Ground-state bootstrap of a loop of three Josephson junctions

Superconducting islands 1 and 2 and the ground, 0, are joined by the junctions 1–0, 1–2 (flux phase π/2) and 2–0. A junction of the default area, 1, has capacitance C and Josephson energy 4, in units of e²/2C. A further capacitance 2C joins each of 1–0 and 2–0. H = 4nᵀc⁻¹n + V, where c is the capacitance matrix in units of C, nⱼ = −i ∂/∂φⱼ counts Cooper pairs, with no cut-off, and
  V = −4 cos φ₁ − 4 cos φ₂ + 4 sin(φ₁ − φ₂).
Bound the ground energy E₀ on both sides.

Bounds, including derived ones, are rounded outwards (lower ones down, upper ones up). Gaps and growth factors come from the printed numbers.

Here c = [4, −1; −1, 4], so the charging energy is (16n₁² + 8n₁n₂ + 16n₂²)/15. The ground state is invariant under (φ₁, φ₂) → (−φ₂, −φ₁). For an angle θ, write i[H, θ] = 2κm with [θ, m] = i, and V′ = i[m, V]. The stationarity of m sin tθ is the recursion 2κt⟨m cos tθ m⟩ = ⟨V′ sin tθ⟩ − ½κt³⟨cos tθ⟩. For instance, at t = 1:
  θ = φ₁: κ = 16/15, m = n₁ + 0.25n₂, V′ = 4 sin φ₁ + sin φ₂ + 3 cos(φ₁ − φ₂)
    ⟨m cos θ m⟩ = (60 − 16⟨cos φ₁⟩ + 45⟨sin φ₂⟩ − 60⟨cos 2φ₁⟩ − 15⟨cos(φ₁ + φ₂)⟩ + 15⟨cos(φ₁ − φ₂)⟩ + 45⟨sin(2φ₁ − φ₂)⟩)/64
  θ = φ₁ − φ₂: κ = 1.6, m = 0.5n₁ − 0.5n₂, V′ = 2 sin φ₁ − 2 sin φ₂ + 4 cos(φ₁ − φ₂)
    ⟨m cos θ m⟩ = (5⟨cos φ₁⟩ + 5⟨cos φ₂⟩ − 4⟨cos(φ₁ − φ₂)⟩ − 5⟨cos(2φ₁ − φ₂)⟩ − 5⟨cos(φ₁ − 2φ₂)⟩ + 10⟨sin(2φ₁ − 2φ₂)⟩)/16

For a real periodic F, H is the local energy ε = (H exp F)/exp F plus a positive form in the operators ∂ⱼ − ∂ⱼF. Take
  F = 0.9 cos φ₁ + 0.9 cos φ₂ − 0.9 sin(φ₁ − φ₂)
  ∂₁F = −0.9 sin φ₁ − 0.9 cos(φ₁ − φ₂)
  ∂₂F = −0.9 sin φ₂ + 0.9 cos(φ₁ − φ₂)
  ε = −1.512 − 3.04 cos φ₁ + 0.648 sin φ₁ − 3.04 cos φ₂ − 0.648 sin φ₂ + 0.432 cos 2φ₁ + 0.216 cos(φ₁ + φ₂) − 0.216 cos(φ₁ − φ₂) + 2.56 sin(φ₁ − φ₂) + 0.432 cos 2φ₂ − 0.648 sin(2φ₁ − φ₂) − 0.648 sin(φ₁ − 2φ₂) − 0.648 cos(2φ₁ − 2φ₂)
A sum of squares proves ε ≥ −7.68, so E₀ ≥ −7.68. With more harmonics,
  F = 1.09 cos φ₁ − 0.19 sin φ₁ + 1.12 cos φ₂ + 0.21 sin φ₂ − 0.91 sin(φ₁ − φ₂) + 0.01 sin(φ₁ − 2φ₂) + 0.05 cos(2φ₁ − 2φ₂)
  ε = (−75605 − 112133 cos φ₁ + 23066 sin φ₁ − 109568 cos φ₂ − 21357 sin φ₂ + 23040 cos 2φ₁ − 8284 sin 2φ₁ + 12607 cos(φ₁ + φ₂) + 161 sin(φ₁ + φ₂) − 11662 cos(φ₁ − φ₂) + 93573 sin(φ₁ − φ₂) + 24244 cos 2φ₂ + 9626 sin 2φ₂ − 8547 cos(2φ₁ − φ₂) − 30387 sin(2φ₁ − φ₂) − 9003 cos(φ₁ − 2φ₂) − 29546 sin(φ₁ − 2φ₂) − 12805 cos(2φ₁ − 2φ₂) + 218 sin(2φ₁ − 2φ₂) + 147 cos(φ₁ − 3φ₂) + 784 sin(φ₁ − 3φ₂) + 3270 cos(3φ₁ − 2φ₂) − 570 sin(3φ₁ − 2φ₂) + 4179 cos(2φ₁ − 3φ₂) − 630 sin(2φ₁ − 3φ₂) − 5460 sin(3φ₁ − 3φ₂) − 8 cos(2φ₁ − 4φ₂) + 90 sin(3φ₁ − 4φ₂) + 300 cos(4φ₁ − 4φ₂))/37500
Now ε ≥ −7.27, so E₀ ≥ −7.27.

At level L, an operator O combines products of up to L of V's exponentials, and of up to L − 1 with one nⱼ. Every state has ⟨O†O⟩ ≥ 0, and the ground state is stationary and has ⟨O†[H, O]⟩ ≥ 0 too. The least and greatest ⟨H⟩ that they allow bound E₀, by exactly checked semidefinite duals. The gap is from the lower bound to the best trial energy, relative to the zero-point energy, E₀ − min V ≈ 3.39.

L | operators | lower, from ⟨O†O⟩ alone | lower | upper | gap | seconds
1 | 9 | −7.25 | −7.21 | none | 0.061 | 0.07
2 | 33 | −7.0095 | −7.0033 | −6.53 | 4.4×10⁻⁴ | 0.4
3 | 75 | −7.00250 | −7.001818 | −6.990 | 7.7×10⁻⁶ | 4

Trial states give E₀ ≤ −6.76 (a product state) and E₀ ≤ −7.001792 (all |nⱼ| ≤ 15). With constraints left out at level 2:

restriction | lower | distance from the best trial energy grows by
no exponential multiplies an nⱼ | −7.035 | ×22
only multiples of one term's angle | −7.0044 | ×1.7
⟨O†[H, O]⟩ ≥ 0 only at level 1, stationarity kept | −7.0087 | ×4.6
no product of two exponentials | −7.015 | ×8.8
no new operator uses φ₁ or φ₂ | −7.078 | ×51

The constraints bound other means too. The last two columns are uncertified.

mean of | certified at level 2, with ⟨H⟩ ≤ the trial energy | an optimum of ⟨O†O⟩ ≥ 0 at level 1 | product state
cos φ₁ | [0.73108, 0.73164] | 0.73 | 0.75
sin(φ₁ − φ₂) | [−0.68979, −0.68889] | −0.69 | −0.61
n₁² | [0.8288, 0.8325] | 0.71 | 0.80
n₁n₂ | [−0.3115, −0.3089] | −0.26 | 0 within 10⁻⁴
cos(φ₁ − φ₂) | [0.41104, 0.41168] | 0.41 | 0.40

O = −0.8 cos φ₁ − sin φ₁ + 0.8 cos φ₂ − sin φ₂ has zero mean, ⟨O[H, O]⟩ ≤ 3.178 and ⟨O²⟩ ≥ 1.103, so E₁ − E₀ ≤ 2.882 (diagonalization gives 2.751). With a flux phase of 0 on junction 1–2 instead, level 2 and a trial state put E₀ in [−8.3381, −8.3364], lower by at least 1.33. With a flux phase of π on junction 1–2 instead, level 2 and a trial state put E₀ in [−3.7082, −3.6997], higher by at least 3.29. The harmonic approximation min V + ½Σω, with min V ≈ −10.392 and ω ≈ 3.04, 4.08, gives −6.832, which is provably too high.